Raising a lower bound with T1 and T2 operators, a few at a time: 5 electrons in 4 orbitals of the radical [B]=C=O

The radical CBO (SMILES [B]=C=O). Bond lengths in Å: B–C 1.40; C–O 1.18. We keep 5 electrons in 4 localized ROHF/6-31G* orbitals of the doublet, and freeze the other 14. Filled in the mean field: 1 = π(C–O), 2 = sp(B). Half filled: 3 = p(B) + p(C) − p(O). Empty: 4 = π*(B–C).

Let a_p and b_p remove an up and a down electron from orbital p, and E_pq = a_p†a_q + b_p†b_q. Then H = Σ h_pq E_pq + ½ Σ (pq|rs) (E_pq E_rs − δ_qr E_ps) is defined by these rounded integrals, with h_pq = h_qp and (pq|rs) = (qp|rs) = (rs|pq). Any others are set to zero. That can drop small repulsion integrals. With that and the rounding, this H is only a model of the active space. Energies are in millihartree.
h11 = −2043, h22 = −1577, h33 = −1685, h44 = −1421, h13 = 8, h14 = 4, h34 = 56
(11|11) = 636, (11|22) = 201, (11|33) = 395, (11|44) = 342, (22|22) = 501, (22|33) = 315, (22|44) = 381, (33|33) = 417, (33|44) = 403, (44|44) = 431
(13|13) = 93, (14|14) = 49, (23|23) = 24, (24|24) = 57, (34|34) = 108
(11|13) = −110, (11|14) = 38, (11|34) = −132, (22|13) = 41, (22|14) = −4, (22|34) = 92, (33|13) = 24, (33|14) = −21, (33|34) = −37, (44|13) = 43, (44|14) = −30
(12|23) = 3, (12|24) = 4, (13|14) = −59, (13|34) = 19, (14|34) = 18, (23|24) = 35

E₀ is the lowest energy of this finite-basis H for 5 electrons with total spin 1/2. ⟨H⟩ is linear in the moments γ_pq = ⟨E_pq⟩ and Γ(pq|rs) = ⟨E_pq E_rs⟩ − δ_qr γ_ps, the spin-free one- and two-electron reduced density matrices (RDMs). As H is real, we can take the state to be real, with γ_pq = γ_qp and Γ(pq|rs) = Γ(rs|pq) = Γ(qp|sr). Minimizing ⟨H⟩ over all values of the moments that meet a chosen set of necessary conditions is a semidefinite program, and gives a lower bound (the variational 2-RDM method, or bootstrap).

Our operators are the excitations E_pq, the triplet excitations M_pq = √6 b_p†a_q, the singlet pairs S_pq = b_q a_p + b_p a_q, the triplet pairs T_pq = √6 a_q a_p, the hole pairs S† and T†, and c_p = √2 a_p and c†. The square roots only clear fractions. Averaging a state over all directions of its spin leaves γ and Γ unchanged, so we always do so, for trial states too. Then γ and Γ determine the averages of our operators' products, through ⟨a_p†a_q⟩ = γ_pq/2, ⟨a_p†b_r†b_s a_q⟩ = [2Γ(pq|rs) + Γ(ps|rq)]/6 and ⟨a_p†a_r†a_s a_q⟩ = [Γ(pq|rs) − Γ(ps|rq)]/6, and the same with a and b exchanged.

The N-representability conditions that we impose are:
- Sum rules, two for the number of electrons and one for the total spin: Σ γ_pp = 5, Σ_r Γ(pq|rr) = 4γ_pq and Σ Γ(pq|qp) = −4.
- The square O†O has ⟨O†O⟩ ≥ 0 for every real combination O of the operators in a chosen basis, so that their moment matrix ⟨A†B⟩ is positive semidefinite. It has a block for each type of operator, and the constant 1 counts as type E. Complete blocks give the P (S, T), Q (S†, T†) and G (E, M) conditions.

For a cubic operator O, the three-body terms cancel in the anticommutator {O†, O} = O†O + OO†, which we take as its square. So ⟨{O†, O}⟩ ≥ 0 is one more condition on the same moments (Erdahl). Cubic operators in the basis get blocks of their own, with entries ⟨{A†, B}⟩. The blocks Ec and Ma hold the products E_pq c_r (spin 1/2) and M_pq a_r (spin 3/2), and if complete they give the T2 condition. Sc and Ta hold S_pq c_r (spin 1/2) and T_pq a_r (spin 3/2), and give T1. Not all are independent, as S_pq c_r + S_qr c_p + S_rp c_q = 0.

This H is small enough to diagonalize, so we do that first. To make a trial state, we take the main kets of the exact lowest state, and optimize and round their amplitudes. This trial state, which we don't normalize, gives an upper bound. In its kets, pq creates the singlet pair a_p†b_q† + a_q†b_p†, pp creates a_p†b_p†, and a lone p creates a_p†.
ψ = 200|11 22 3⟩ − 18|11 44 3⟩ + 17|11 33 4⟩ − 10|22 33 4⟩ − 8|22 44 3⟩ − 4|22 33 1⟩ + 4|22 44 1⟩ + 3|22 34 1⟩
Its energy is U ≈ −5694.724, and its correlation energy, counted from its first ket, is 13.7. The orbitals hold 1.99, 1.97, 1.01 and 0.03 electrons. By the gap we mean U minus the lower bound, and by a gain or loss a rise or fall of the lower bound. We also use E₀ to judge our progress and decide when to stop.

We start with every linear and quadratic operator in the basis. The bound is then −5697.696.

At each step we look for single operators or small groups that would rule out the current minimizer, and shortlist them, mainly by cheap estimates that use ψ. We try each candidate by solving again, and keep the one that raises the bound most per operator. Those that we show or work through are picked afterwards: the winner, and a sample that favours large gains and violations. Choices are made before rounding, and ties or very near ties are broken arbitrarily. Gains, losses and computed bounds follow from the rounded gaps, so a very small gain or loss shows as zero. Moments, matrix entries, weights and other diagnostics are each rounded from unrounded values, so they can disagree in the last digits, or show as zero when small. Numbers are computed in floating point unless they are called proved. Proved bounds are rounded outwards, and the windows between them come from the printed numbers, as do percentages. By the minimizer we mean the optimal moments, taken near their analytic centre if they aren't unique.

The dual solution is a certificate: it writes ⟨H⟩ as the bound plus nonnegative terms, such as weighted squares. A term's slack is its value in ψ, so the slacks add up to the gap and show where the bound, or ψ, falls short. In a tight certificate, an operator's square can therefore have a large weight only if the operator nearly annihilates ψ. A certificate's split into squares isn't unique, so squares that we quote in different places can come from different splits. If a square averages to −v at the minimizer, forcing it up to zero should raise the bound by about kv²/2, where k is its stiffness. A new operator often gains more than that, since it allows other squares too. One extra solve gives the stiffness of every square: 1/k = gᵀ(∇²Φ)⁻¹g, where g is the gradient of that average with respect to the independent moments, and Φ = −μ Σ log det is the interior-point solver's barrier, summed over the blocks and scalar inequalities, at the central path's point with μ = gap/200.

Step 1. The gap is 2.972. We try 22 candidates, and show 11.
Terms with most slack, taking at most one from each block: the square of M44 + 0.54 M11 + 0.3 M14 + 0.22 M34 + … with weight 30 has 0.8; the square of E34 + 0.56 E22 + 0.49 E44 − 1.55 + … with weight 108 has 0.6.
(a) The minimizer has Γ(11|22) = 3.88 (3.92 in ψ) and γ44 = 0.037 (0.030 in ψ). For A = S24c1,
⟨{A†, A}⟩ = 4 − 2γ11 − 2γ22 − 2γ44 + Γ(11|22) + Γ(11|44) + 2Γ(22|44) + 2Γ(24|42) = −0.009
So O = A has ⟨{O†, O}⟩ = −0.0090, against 0.0012 in ψ.
Adding S24c1 would give the enlarged matrix the lowest eigenvalue −0.0090, whose eigenvector's square has stiffness 7400, which suggests a gain of 0.30. It gains 0.291.
(b) The minimizer has Γ(44|44) = 0.036 (0.020 in ψ). For A = M41a4 and B = M13a4,
⟨{A†, A}⟩ = 3γ44 − Γ(11|44) − 2Γ(14|41) − 3Γ(44|44) = 0.004
⟨{A†, B}⟩ = −3Γ(13|14) = −0.188, ⟨{B†, B}⟩ = 3γ11 − 2Γ(11|33) − 2Γ(11|44) − Γ(13|31) − Γ(14|41) + Γ(33|44) − Γ(34|43) = 2.91
So O = A + 0.06B has ⟨{O†, O}⟩ = −0.0081, against 0.023 in ψ.
Adding M13a4 and M41a4 would give eigenvalue −0.0084 and stiffness 7500, so we expect 0.26. They gain 0.179, though neither helps alone.
(c) The minimizer has Γ(11|22) = 3.88 (3.92 in ψ) and γ44 = 0.037 (0.030 in ψ). For A = T12a4,
⟨{A†, A}⟩ = 6 − 3γ11 − 3γ22 − 3γ44 + Γ(11|22) + Γ(11|44) − Γ(12|21) − Γ(14|41) + Γ(22|44) − Γ(24|42) = −0.0050
So O = A has ⟨{O†, O}⟩ = −0.0050, against 0.0018 in ψ.
Adding T12a4 would give eigenvalue −0.0050 and stiffness 3900, so we expect 0.049. It gains 0.050.
Gains from other candidates: M13a4, M31a4 and M41a4 → 0.362; M13a4, M33a4 and M41a4 → 0.251; M23a4, M32a4 and M42a4 → 0.688; M23a4 and M42a4 → 0.375; S12c4 and S24c1 → 0.409; S13c2, S34c2 and S44c2 → 0.540; S14c2 → 0.160; S33c2, S34c2 and S44c2 → 0.136.
We keep S24c1, which takes three electrons from π(C–O), sp(B) and π*(B–C).

Step 2. The gap is 2.681. We try 22 candidates, and show 9.
Slack in each block or other part of the certificate, leaving out any that rounds to zero: E 0.68, M 0.56, S 0.68, S† 0.48, T† 0.22, Sc 0.06.
The minimizer has Γ(11|22) = 3.892 (3.921 in ψ) and γ44 = 0.036 (0.030 in ψ). For A = T12a4,
⟨{A†, A}⟩ = 6 − 3γ11 − 3γ22 − 3γ44 + Γ(11|22) + Γ(11|44) − Γ(12|21) − Γ(14|41) + Γ(22|44) − Γ(24|42) = −0.0059
So O = A has ⟨{O†, O}⟩ = −0.0059, against 0.0018 in ψ.
Adding T12a4 would give eigenvalue −0.0059 and stiffness 3500, so we expect 0.061. It gains 0.047.
Other candidates:
add | lowest eigenvector of the enlarged matrix | eigenvalue −v | eigenvector's square in ψ | k | kv²/2 | gain
E42c2, E43c4, E44c3, E44c4 | 0.9 E43c4 + 0.4 E44c3 + 0.2 E44c4 + 0.08 E42c2 | −0.012 | 0.0061 | 5700 | 0.41 | 0.351
M23a4, M32a4, M42a4 | M42a4 − 0.2 M32a4 − 0.08 M23a4 | −0.020 | 0.0081 | 1800 | 0.36 | 0.431
M23a4, M42a4 | M42a4 − 0.08 M23a4 | −0.018 | 0.0089 | 2200 | 0.36 | 0.312
S12c4 | S12c4 − 0.2 S24c1 | −0.0051 | 0.0015 | 10000 | 0.13 | 0.118
S13c2, S23c4, S34c2, S44c2 | 0.7 S34c2 − 0.6 S23c4 + 0.3 S44c2 + 0.07 S13c2 + … | −0.025 | 0.0088 | 3400 | 1.1 | 0.828
S14c2 | 0.9 S14c2 + 0.4 S24c1 | −0.0030 | 0.00081 | 21000 | 0.095 | 0.118
S33c2, S34c2, S44c2 | 0.7 S34c2 + 0.5 S44c2 + 0.5 S33c2 − 0.1 S24c1 | −0.017 | 0.0019 | 770 | 0.11 | 0.304
S34c2 | S34c2 + 0.1 S24c1 | −0.0028 | 0.010 | 2600 | 0.010 | 0.013
We keep S13c2, S23c4, S34c2 and S44c2. The new certificate has S13c2 in the square of S34c2 − 0.58 S23c4 + 0.53 S44c2 + 0.11 S13c2 + …, with weight 33, and its cross terms with S13c2 supply 18 of the coefficient 38 of Γ(13|34) in ⟨H⟩.

Step 3. The gap is 1.853. We try 22 candidates, and show 11.
Slack by part: E 0.15, M 0.18, S 0.43, S† 0.40, T† 0.21, Sc 0.48.
Terms with most slack: the square of S44 − 0.82 S34 + 0.42 S33 − 0.12 S14 + … with weight 61 has 0.43; the square of S34c2 − 0.6 S23c4 + 0.53 S44c2 + 0.18 S24c1 + … with weight 30 has 0.41; the square of S13† − 0.85 S11† − 0.44 S14† + 0.3 S33† + … with weight 78 has 0.23.
(a) The minimizer has Γ(11|34) = 0.047 (0.015 in ψ; coefficient −264 in ⟨H⟩, counting every term with this moment). For A = S44c1, B = S34c1, C = S33c1 and D = S22c1,
⟨{A†, A}⟩ = 8 − 4γ11 − 8γ44 + 4Γ(11|44) + 4Γ(44|44) = 0.074
⟨{A†, B}⟩ = −4γ34 + 2Γ(11|34) + 4Γ(34|44) = 0.036, ⟨{B†, B}⟩ = 4 − 2γ11 − 2γ33 − 2γ44 + Γ(11|33) + Γ(11|44) + 2Γ(33|44) + 2Γ(34|43) = 0.031
⟨{A†, C}⟩ = 4Γ(34|34) = −0.036, ⟨{B†, C}⟩ = −4γ34 + 2Γ(11|34) + 4Γ(33|34) = 0.038, ⟨{C†, C}⟩ = 8 − 4γ11 − 8γ33 + 4Γ(11|33) + 4Γ(33|33) = 0.108
⟨{A†, D}⟩ = 4Γ(24|24) = −0.71, ⟨{B†, D}⟩ = 4Γ(23|24) = −0.32, ⟨{C†, D}⟩ = 4Γ(23|23) = 0.01, ⟨{D†, D}⟩ = 8 − 4γ11 − 8γ22 + 4Γ(11|22) + 4Γ(22|22) = 7.79
So O = A − 0.8B + 0.6C + 0.05D has ⟨{O†, O}⟩ = −0.030, against 0.0022 in ψ.
Adding S22c1, S33c1, S34c1 and S44c1 would give eigenvalue −0.016 and stiffness 4600, so we expect 0.59. They gain 0.720.
(b) The minimizer has Γ(44|44) = 0.027 (0.020 in ψ). For A = M42a4 and B = M23a4,
⟨{A†, A}⟩ = 3γ44 − Γ(22|44) − 2Γ(24|42) − 3Γ(44|44) = 0.0187
⟨{A†, B}⟩ = −3Γ(23|24) = 0.244, ⟨{B†, B}⟩ = 3γ22 − 2Γ(22|33) − 2Γ(22|44) − Γ(23|32) − Γ(24|42) + Γ(33|44) − Γ(34|43) = 2.97
So O = A − 0.08B has ⟨{O†, O}⟩ = −0.0013, against 0.0090 in ψ.
Adding M23a4 and M42a4 would give eigenvalue −0.0013 and stiffness 2500, so we expect 0.002. They gain 0.002, though neither helps alone.
Gains from other candidates: E11c2 and E12c1 → 0.012; M11a4, M13a4, M31a4 and M41a4 → 0.166; M31a4 and M41a4 → 0.018; S12c3 → 0.020; S12c4 → 0.166; S14c2 → 0.166; S33c1, S34c1 and S44c1 → 0.375; S33c2 → 0.051; T12a3, T12a4 and T23a4 → 0.001.
We keep S22c1, S33c1, S34c1 and S44c1. To see why S44c1 and S22c1 go together, note that S44c1|11 44 3⟩ = S22c1|11 22 3⟩. These kets have amplitudes −18 and 200 in ψ, so they cancel in S44c1 + 0.09 S22c1. Its square averages to 0.0032 in ψ, against 0.067 for S44c1 alone. The new certificate has S22c1 in the square of S44c1 − 0.88 S34c1 + 0.4 S33c1 + 0.05 S22c1, with weight 32, and its cross terms with S22c1 supply 13 of the coefficient 57 of Γ(24|24) in ⟨H⟩.

Step 4. The gap is 1.133. We try 22 candidates, and show 8.
Terms with most slack: the square of S34c2 − 0.64 S23c4 + 0.59 S44c2 + 0.39 S24c1 + … with weight 29 has 0.37; the square of M11 − 0.76 M14 − 0.24 M44 + 0.24 M13 + … with weight 37 has 0.24.
(a) For A = S12c4,
⟨{A†, A}⟩ = 4 − 2γ11 − 2γ22 − 2γ44 + 2Γ(11|22) + Γ(11|44) + 2Γ(12|21) + Γ(22|44) = −0.0056
So O = A has ⟨{O†, O}⟩ = −0.0056, against 0.0012 in ψ.
Adding S12c4 would give eigenvalue −0.0079 and stiffness 6600, so we expect 0.21. It gains 0.184.
(b) The minimizer has Γ(11|34) = 0.043 (0.015 in ψ; coefficient −264 in ⟨H⟩) and γ14 = −0.007 (−0.013 in ψ; coefficient 8 in ⟨H⟩). For A = M11a4, B = M31a4 and C = M41a4,
⟨{A†, A}⟩ = 3γ11 − 3Γ(11|11) − Γ(11|44) − 2Γ(14|41) = 0.003
⟨{A†, B}⟩ = 3γ13 − 3Γ(11|13) − 2Γ(13|44) − Γ(14|43) = 0.008, ⟨{B†, B}⟩ = 3γ33 − 2Γ(11|33) + Γ(11|44) − Γ(13|31) − Γ(14|41) − 2Γ(33|44) − Γ(34|43) = 0.025
⟨{A†, C}⟩ = 3γ14 − 3Γ(11|14) − 3Γ(14|44) = 0.004, ⟨{B†, C}⟩ = 3γ34 − 2Γ(11|34) − Γ(13|41) − 3Γ(34|44) = −0.022, ⟨{C†, C}⟩ = 3γ44 − Γ(11|44) − 2Γ(14|41) − 3Γ(44|44) = 0.019
So O = A − 0.8B − 0.8C has ⟨{O†, O}⟩ = −0.016, against 0.0050 in ψ.
Adding M11a4, M31a4 and M41a4 would give eigenvalue −0.0069 and stiffness 5100, so we expect 0.12. They gain 0.103, though none of them helps alone.
Gains from other candidates: E11c2 and E12c1 → 0.044; S11c2 → 0.049; S11c3 → 0.028; S11c3 and S22c4 → 0.107; S14c2 → 0.184; S22c4 → 0.008.
We keep S12c4, which takes three electrons from π(C–O), sp(B) and π*(B–C). Since S12c4 takes an electron from the nearly empty π*(B–C), and its adjoint puts an electron into the nearly full π(C–O), both nearly annihilate ψ, and its square averages to only 0.0012 there. The new certificate has S12c4 in the square of S12c4 − 0.57 S34c2 + 0.45 S24c1 + 0.09 S23c4 + …, with weight 39, and its cross terms with S12c4 supply 59 of the coefficient 82 of Γ(13|22) in ⟨H⟩.

Step 5. The gap is 0.949. We try 22 candidates, and show 8.
Slack by part: E 0.06, M 0.31, S† 0.22, T† 0.04, Sc 0.32.
The minimizer has Γ(14|34) = −0.036 (−0.020 in ψ; coefficient 36 in ⟨H⟩) and Γ(14|41) = −0.0228 (−0.0236 in ψ; coefficient 49 in ⟨H⟩). For A = M11a4, B = M41a3 and C = M31a3,
⟨{A†, A}⟩ = 3γ11 − 3Γ(11|11) − Γ(11|44) − 2Γ(14|41) = 0.0012
⟨{A†, B}⟩ = −3Γ(14|34) = 0.107, ⟨{B†, B}⟩ = 3γ44 + Γ(11|33) − 2Γ(11|44) − Γ(13|31) − Γ(14|41) − 2Γ(33|44) − Γ(34|43) = 2.98
⟨{A†, C}⟩ = −2Γ(13|34) − Γ(14|33) = 0.07, ⟨{B†, C}⟩ = 3γ34 − 2Γ(11|34) − Γ(13|41) − 3Γ(33|34) = −0.03, ⟨{C†, C}⟩ = 3γ33 − Γ(11|33) − 2Γ(13|31) − 3Γ(33|33) = 2.95
So O = A − 0.04B − 0.02C has ⟨{O†, O}⟩ = −0.0043, against 0.0029 in ψ.
Adding M11a4, M31a3 and M41a3 would give eigenvalue −0.0041 and stiffness 12000, so we expect 0.10. They gain 0.075, though none of them helps alone.
Other candidates:
add | eigenvector | −v | in ψ | k | kv²/2 | gain
E11c3, E12c2, E13c1, E13c3, E43c1 | 0.7 E13c1 + 0.6 E13c3 + 0.3 E11c3 − 0.2 E12c2 + … | −0.0039 | 0.0011 | 15000 | 0.11 | 0.115
M11a4, M13a4, M31a3, M41a3 | M11a4 − 0.03 M41a3 − 0.024 M31a3 + 0.022 M13a4 | −0.0055 | 0.0015 | 20000 | 0.30 | 0.219
S11c3 | 0.8 S44c1 + 0.5 S34c1 − 0.2 S33c1 − 0.04 S11c3 + … | −0.0070 | 0.0041 | 1600 | 0.039 | 0.033
S11c3, S13c4, S22c3, S22c4, S33c4 | 0.6 S44c1 − 0.4 S33c4 + 0.4 S34c1 − 0.3 S13c4 + … | −0.017 | 0.0048 | 2500 | 0.36 | 0.294
S11c3, S13c4, S44c3 | 0.7 S44c1 + 0.6 S34c1 − 0.3 S33c1 − 0.2 S13c4 + … | −0.014 | 0.0024 | 1200 | 0.12 | 0.119
S33c4 | 0.8 S34c1 − 0.4 S33c1 − 0.4 S44c1 + 0.1 S33c4 + … | −0.00040 | 0.0014 | 42000 | 0.003 | 0.016
S44c3 | 0.7 S34c1 + 0.6 S44c1 − 0.4 S33c1 + 0.04 S44c3 + … | −0.0066 | 0.0039 | 1800 | 0.039 | 0.042
We keep S11c3, S13c4, S22c3, S22c4 and S33c4.

Step 6. The gap is 0.655. We try 22 candidates, and show 10.
Terms with most slack: the square of S34c1 + 0.82 S44c1 + 0.57 S22c4 − 0.56 S33c4 + … with weight 11 has 0.14; the square of M14 + 0.17 M44 + 0.14 M34 − 0.1 M11 + … with weight 80 has 0.12.
(a) The minimizer has Γ(22|34) = 0.024 (−0.004 in ψ; coefficient 184 in ⟨H⟩). For A = S23c4, B = S34c2, C = S44c2 and D = S11c2,
⟨{A†, A}⟩ = 4 − 2γ22 − 2γ33 − 2γ44 + 2Γ(22|33) + Γ(22|44) + 2Γ(23|32) + Γ(33|44) = 0.002
⟨{A†, B}⟩ = −2 + γ22 + γ33 + γ44 − Γ(22|33) − Γ(23|32) + Γ(24|42) − Γ(33|44) − Γ(34|43) = −0.0003, ⟨{B†, B}⟩ = 4 − 2γ22 − 2γ33 − 2γ44 + Γ(22|33) + Γ(22|44) + 2Γ(33|44) + 2Γ(34|43) = 0.007
⟨{A†, C}⟩ = 2γ34 − 2Γ(22|34) − 2Γ(23|42) − 2Γ(34|44) = −0.0014, ⟨{B†, C}⟩ = −4γ34 + 2Γ(22|34) + 4Γ(34|44) = −0.0019, ⟨{C†, C}⟩ = 8 − 4γ22 − 8γ44 + 4Γ(22|44) + 4Γ(44|44) = 0.022
⟨{A†, D}⟩ = −2Γ(13|14) = −0.11, ⟨{B†, D}⟩ = 4Γ(13|14) = 0.22, ⟨{C†, D}⟩ = 4Γ(14|14) = −0.32, ⟨{D†, D}⟩ = 8 − 8γ11 − 4γ22 + 4Γ(11|11) + 4Γ(11|22) = 7.85
So O = A − B + 0.8C + 0.07D has ⟨{O†, O}⟩ = −0.019, against 0.013 in ψ.
Adding S11c2 would give eigenvalue −0.0080 and stiffness 550, so we expect 0.018. It gains 0.075.
(b) The minimizer has Γ(11|34) = 0.041 (0.015 in ψ; coefficient −264 in ⟨H⟩). For A = M41a4, B = M31a4 and C = M13a4,
⟨{A†, A}⟩ = 3γ44 − Γ(11|44) − 2Γ(14|41) − 3Γ(44|44) = 0.0216
⟨{A†, B}⟩ = 3γ34 − 2Γ(11|34) − Γ(13|41) − 3Γ(34|44) = −0.0241, ⟨{B†, B}⟩ = 3γ33 − 2Γ(11|33) + Γ(11|44) − Γ(13|31) − Γ(14|41) − 2Γ(33|44) − Γ(34|43) = 0.032
⟨{A†, C}⟩ = −3Γ(13|14) = −0.161, ⟨{B†, C}⟩ = −3Γ(13|13) = 0.005, ⟨{C†, C}⟩ = 3γ11 − 2Γ(11|33) − 2Γ(11|44) − Γ(13|31) − Γ(14|41) + Γ(33|44) − Γ(34|43) = 2.96
So O = A + 0.7B + 0.05C has ⟨{O†, O}⟩ = −0.0048, against 0.0051 in ψ.
Adding M13a4, M31a4 and M41a4 would give eigenvalue −0.0032 and stiffness 4200, so we expect 0.022. They gain 0.026, though none of them helps alone.
Gains from other candidates: E22c3 and E23c2 → 0.021; M11a2, M12a4 and M21a3 → 0.002; M11a2, M21a3 and M41a2 → 0.017; M11a4 and M41a3 → 0.003; S23c1 → 0.018; S33c2 → 0.046; T12a3 and T12a4 → 0.007; T12a4 and T23a4 → 0.003.
We keep S11c2, which takes three electrons from π(C–O) and sp(B). Note that S34c2|22 33 4⟩ = −0.5 S11c2|11 22 3⟩. These kets have amplitudes −10 and 200 in ψ, so they cancel in S34c2 − 0.025 S11c2. Its square averages to 0.0049 in ψ, against 0.010 for S34c2 alone. The new certificate has S11c2 in the square of S34c2 + 0.91 S12c4 − 0.83 S23c4 − 0.04 S11c2 + …, with weight 8.6.

Step 7. The gap is 0.580. We try 15 candidates, and show 6.
(a) The minimizer has Γ(12|23) = −0.025 (−0.020 in ψ; coefficient 6 in ⟨H⟩) and γ13 = 0.024 (0.020 in ψ; coefficient 16 in ⟨H⟩). For A = S24c1, B = S23c4, C = S33c2 and D = S11c2,
⟨{A†, A}⟩ = 4 − 2γ11 − 2γ22 − 2γ44 + Γ(11|22) + Γ(11|44) + 2Γ(22|44) + 2Γ(24|42) = 0.00026
⟨{A†, B}⟩ = γ13 − Γ(12|23) − Γ(13|22) + Γ(14|43) = −0.00033, ⟨{B†, B}⟩ = 4 − 2γ22 − 2γ33 − 2γ44 + 2Γ(22|33) + Γ(22|44) + 2Γ(23|32) + Γ(33|44) = 0.0037
⟨{A†, C}⟩ = −2Γ(13|43) = −0.00282, ⟨{B†, C}⟩ = 2γ34 + 2Γ(23|42) − 2Γ(33|34) = 0.0052, ⟨{C†, C}⟩ = 8 − 4γ22 − 8γ33 + 4Γ(22|33) + 4Γ(33|33) = 0.034
⟨{A†, D}⟩ = 2γ14 − 2Γ(11|14) − 2Γ(12|24) − 2Γ(14|22) = 0.0271, ⟨{B†, D}⟩ = −2Γ(13|14) = −0.105, ⟨{C†, D}⟩ = 4Γ(13|13) = −0.005, ⟨{D†, D}⟩ = 8 − 8γ11 − 4γ22 + 4Γ(11|11) + 4Γ(11|22) = 7.83
So O = A − 0.3B + 0.1C − 0.007D has ⟨{O†, O}⟩ = −0.00017, against 0.0015 in ψ.
Adding S33c2 would give eigenvalue −0.0015 and stiffness 5500, so we expect 0.006. It gains 0.025.
(b) The minimizer has Γ(13|41) = −0.021 (−0.007 in ψ; coefficient −118 in ⟨H⟩). For A = M11a3, B = M11a4 and C = M31a3,
⟨{A†, A}⟩ = 3γ11 − 3Γ(11|11) − Γ(11|33) − 2Γ(13|31) = 0.0017
⟨{A†, B}⟩ = −Γ(11|34) − 2Γ(13|41) = 0.0008, ⟨{B†, B}⟩ = 3γ11 − 3Γ(11|11) − Γ(11|44) − 2Γ(14|41) = 0.0025
⟨{A†, C}⟩ = 3γ13 − 3Γ(11|13) − 3Γ(13|33) = −0.076, ⟨{B†, C}⟩ = −2Γ(13|34) − Γ(14|33) = 0.062, ⟨{C†, C}⟩ = 3γ33 − Γ(11|33) − 2Γ(13|31) − 3Γ(33|33) = 2.96
So O = A − 0.7B + 0.04C has ⟨{O†, O}⟩ = −0.0030, against 0.0028 in ψ.
Adding M11a3, M11a4 and M31a3 would give eigenvalue −0.0021 and stiffness 15000, so we expect 0.033. They gain 0.022, though none of them helps alone.
Gains from other candidates: M11a2, M21a3 and M41a2 → 0.000; M11a4, M31a4 and M41a4 → 0.008; S12c3 → 0.014; S44c3 → 0.022.
We keep S33c2, which takes three electrons from sp(B) and p(B) + p(C) − p(O).

Step 8. The gap is 0.555. We try 17 candidates, and show 7.
Gains from some candidates: M11a2, M21a3 and M31a2 → 0.004; M11a2, M21a3 and M41a2 → 0.000; M11a3, M11a4 and M31a3 → 0.029; M11a3 and M31a3 → 0.002; M11a4, M13a4 and M41a3 → 0.017; S12c3 → 0.011; S44c3 → 0.017.
A larger group can help where its members can't. So when progress is slow, we may also add many of a block's operators at once, and repeatedly drop those that the certificate needs least. Of the groups along the way that are small enough for one step (never over 14) and keep over 15% of the gain that the pruning starts with, we take the one that gains most per operator. Blocks that are hardly violated or lack fewer than four operators are left out. A dash means that the operators added gain too little to be worth pruning, or that pruning left no such group.
block | lowest eigenvalue if complete | missing operators | gain from all | group left by pruning | its gain | per operator
Ec | −0.0044 | 64 | 0.380 | E11c3, E11c4, E13c4, E14c1, E22c3, E41c3, E41c4, E42c2, E43c1, E43c3, E43c4, E44c3, E44c4 | 0.060 | 0.0046
Ma | −0.0050 | 24 | 0.102 | M11a3, M13a4, M31a3, M31a4, M41a3, M41a4 | 0.100 | 0.017
Sc | −0.0011 | 7 | 0.025 | – | – | –
We keep S44c3, which takes three electrons from p(B) + p(C) − p(O) and π*(B–C).

Step 9. The gap is 0.538. We try 16 candidates, and show 6.
add | eigenvector | −v | in ψ | k | kv²/2 | gain
E11c2, E12c1, E21c4, E41c2, E42c1 | 0.9 E12c1 + 0.4 E11c2 + 0.1 E21c4 − 0.019 E42c1 + … | −0.00025 | 0.0011 | 52000 | 0.002 | 0.001
M11a3, M13a4, M31a4, M41a3, M41a4 | 0.7 M11a3 + 0.5 M41a4 + 0.4 M31a4 + 0.04 M13a4 + … | −0.0044 | 0.0010 | 11000 | 0.11 | 0.081
M11a3, M13a4, M31a4, M41a4 | 0.7 M11a3 + 0.5 M41a4 + 0.4 M31a4 + 0.04 M13a4 | −0.0036 | 0.0011 | 10000 | 0.065 | 0.056
M11a4, M13a4, M41a3 | M11a4 − 0.03 M41a3 + 0.022 M13a4 | −0.0016 | 0.0017 | 14000 | 0.018 | 0.014
M11a4, M41a3 | M11a4 − 0.03 M41a3 | −0.00017 | 0.0026 | 9700 | <0.001 | 0.000
S12c3 | 0.7 S12c4 − 0.7 S24c1 + 0.2 S34c2 − 0.015 S12c3 + … | −0.00033 | 0.0023 | 84000 | 0.005 | 0.008
We keep M11a3, M13a4, M31a4, M41a3 and M41a4.

Step 10. The gap is 0.457. We try 7 candidates.
As a check, we then solve for each operator not yet in block Ma, with these gains: M11a2 → 0.000; M11a4 → 0.006; M12a3 → 0.000; M12a4 → 0.000; M21a2 → 0.002; M21a3 → 0.000; M21a4 → 0.000; M22a3 → 0.001; M22a4 → 0.000; M23a4 → 0.000; M31a2 → 0.000; M31a3 → 0.017; M32a3 → 0.000; M32a4 → 0.000; M33a4 → 0.000; M41a2 → 0.000; M42a3 → 0.000; M42a4 → 0.000; M43a4 → 0.000.
And for each not yet in block Sc: S11c4 → 0.003; S12c3 → 0.004; S14c2 → 0.000; S14c3 → 0.000; S23c1 → 0.004; S24c3 → 0.000.
The best of these is also the best of our candidates. We keep M31a3, which takes two electrons from π(C–O) and p(B) + p(C) − p(O) and puts one into p(B) + p(C) − p(O). The new certificate has M31a3 in the square of M11a3 + 0.58 M41a4 + 0.45 M31a4 + 0.015 M31a3 + …, with weight 21.

Step 11. The gap is 0.440. We try 8 candidates, and show 7.
Slack by part: E 0.011, M 0.077, S† 0.070, T† 0.041, Ma 0.011, Sc 0.230.
(a) For A = S12c4, B = S24c1 and C = S12c3,
⟨{A†, A}⟩ = 4 − 2γ11 − 2γ22 − 2γ44 + 2Γ(11|22) + Γ(11|44) + 2Γ(12|21) + Γ(22|44) = 0.00020
⟨{A†, B}⟩ = −2 + γ11 + γ22 + γ44 − Γ(11|22) − Γ(12|21) + Γ(14|41) − Γ(22|44) − Γ(24|42) = 0.00019, ⟨{B†, B}⟩ = 4 − 2γ11 − 2γ22 − 2γ44 + Γ(11|22) + Γ(11|44) + 2Γ(22|44) + 2Γ(24|42) = 0.00023
⟨{A†, C}⟩ = −2γ34 + Γ(11|34) + Γ(22|34) = 0.021, ⟨{B†, C}⟩ = γ34 + Γ(13|41) − Γ(22|34) − Γ(23|42) = −0.011, ⟨{C†, C}⟩ = 4 − 2γ11 − 2γ22 − 2γ33 + 2Γ(11|22) + Γ(11|33) + 2Γ(12|21) + Γ(22|33) = 1.96
So O = A − 0.7B − 0.01C has ⟨{O†, O}⟩ = −0.00033, against 0.0029 in ψ.
Adding S12c3 would give eigenvalue −0.00034 and stiffness 81000, so we expect 0.005. It gains 0.007.
(b) For A = S24c1, B = S12c4 and C = S23c1,
⟨{A†, A}⟩ = 4 − 2γ11 − 2γ22 − 2γ44 + Γ(11|22) + Γ(11|44) + 2Γ(22|44) + 2Γ(24|42) = 0.00023
⟨{A†, B}⟩ = −2 + γ11 + γ22 + γ44 − Γ(11|22) − Γ(12|21) + Γ(14|41) − Γ(22|44) − Γ(24|42) = 0.00019, ⟨{B†, B}⟩ = 4 − 2γ11 − 2γ22 − 2γ44 + 2Γ(11|22) + Γ(11|44) + 2Γ(12|21) + Γ(22|44) = 0.00020
⟨{A†, C}⟩ = −2γ34 + Γ(11|34) + 2Γ(22|34) + 2Γ(23|42) = 0.020, ⟨{B†, C}⟩ = γ34 + Γ(13|41) − Γ(22|34) − Γ(23|42) = −0.011, ⟨{C†, C}⟩ = 4 − 2γ11 − 2γ22 − 2γ33 + Γ(11|22) + Γ(11|33) + 2Γ(22|33) + 2Γ(23|32) = 1.96
So O = A − 0.8B − 0.01C has ⟨{O†, O}⟩ = −0.00033, against 0.0032 in ψ.
Adding S23c1 would give eigenvalue −0.00034 and stiffness 81000, so we expect 0.005. It gains 0.007.
Gains from other candidates: M11a4 → 0.000; M11a4, M33a4 and M43a4 → 0.000; M11a4 and M43a4 → 0.000; M21a2 → 0.000; S11c4 → 0.003.
We keep S12c3, which takes three electrons from π(C–O), sp(B) and p(B) + p(C) − p(O). The new certificate has S12c3 in the square of S24c1 − 0.4 S12c4 − 0.25 S34c2 + 0.011 S12c3 + …, with weight 30.

At step 11 we also tried adding many operators at once and pruning them, but got no better small group. With 25 operators added, the bound is −5695.157 and the gap is 0.433. We stop here, after trying two more steps and undoing them, because they gain little per operator. The first one's best candidate, S11c4, would gain only 0.003. Adding many operators at once and pruning them gives no better small group.

To judge what completing one block would gain, we can add up kv²/2 over the negative eigenvectors that it would have at the last minimizer:
block | lowest eigenvalue | Σ kv²/2 | gain
Ec | −0.0035 | 0.25 | 0.260
Ma | −0.00020 | <0.001 | 0.001
Sc | −0.00010 | 0.001 | 0.003
Ta | 0.0017 | 0 | 0.000
Completing every cubic block would leave a gap of 0.173.

A cheaper search takes the candidate with the highest score per operator at each step, without trying the others. Let −v be the lowest eigenvalue that the candidate's block would have at the minimizer, and s the average in ψ of that eigenvector's square. To offset the factors √6, we divide the violations in blocks Ma and Ta by 1.5 before comparing them. From the same start, each score picks up to 15 operators, and stops sooner if it finds no candidate that fits. These are its picks, and the gap after each:
By the violation v: S24c1 → 2.681; S23c4 and S34c2 → 2.532; S13c2 and S44c2 → 1.853; S12c4 → 1.687; S33c1, S34c1 and S44c1 → 1.259; S22c1 → 0.949; S11c3 → 0.916; S44c3 → 0.833; S22c3 and S33c4 → 0.672; S11c2 → 0.601.
By the relative violation v/(v + s): S24c1 → 2.681; S14c2 → 2.563; T12a4 → 2.537; S23c4 → 2.441; S44c2 → 2.358; S33c2 → 2.187; S24c3 → 1.988; S13c2 → 1.659; S11c2 → 1.560; E13c3 and E43c1 → 1.536; E13c1 → 1.524; E11c3 → 1.499; E12c2 → 1.434; E31c3 → 1.392.
By their product v²/(v + s): S24c1 → 2.681; S33c2, S34c2 and S44c2 → 2.377; S12c4 → 2.018; S13c2 → 1.686; S33c1, S34c1 and S44c1 → 1.320; S22c1 → 0.992; S11c3 and S44c3 → 0.884; S22c3 and S33c4 → 0.742; S23c4 → 0.649.
By the estimate kv²/2, capped at gap × v/(v + s): M23a4, M32a4 and M42a4 → 2.284; M11a4, M31a4 and M41a4 → 2.119; M13a4, M31a3 and M41a3 → 1.848; S13c2, S34c2 and S44c2 → 1.741; S24c1 → 1.519; S14c2 → 1.390; S11c2 → 1.311.
The search above, which also tried larger groups, left 0.655 after 15 operators.

The sum-of-squares certificate for the conditions that we chose, rounded to rational numbers and verified in exact arithmetic, proves E₀ ≥ −5695.158. These are some of its main squares:
weight | operator | slack
89 | S22† + 0.18 S14† + 0.18 S34† + 0.13 S33† + … | 0.006
88 | S24c1 + 0.52 S12c4 − 0.31 S34c2 + 0.12 S23c4 + … | 0.031
40 | S34c1 − 0.47 S44c1 − 0.46 S33c1 + 0.1 S22c4 + … | 0.024
31 | S44c1 − 0.47 S33c4 − 0.22 S13c4 + 0.22 S22c4 + … | 0.095
21 | M11a3 + 0.58 M41a4 + 0.45 M31a4 + 0.04 M13a4 + … | 0.008
11 | S34c2 + 0.54 S44c2 − 0.41 S23c4 + 0.13 S33c2 + … | 0.041
Since S34c2 takes an electron from the nearly empty π*(B–C), and its adjoint puts an electron into the nearly full sp(B), both nearly annihilate ψ, and its square averages to only 0.010 there.

With the trial state, we have proved −5695.158 ≤ E₀ ≤ −5694.723, a window of 0.435, or 3.2% of ψ's correlation energy. Our earlier diagonalization gave E₀ ≈ −5694.754, so the lower bound is off by 0.404 and the upper by 0.031.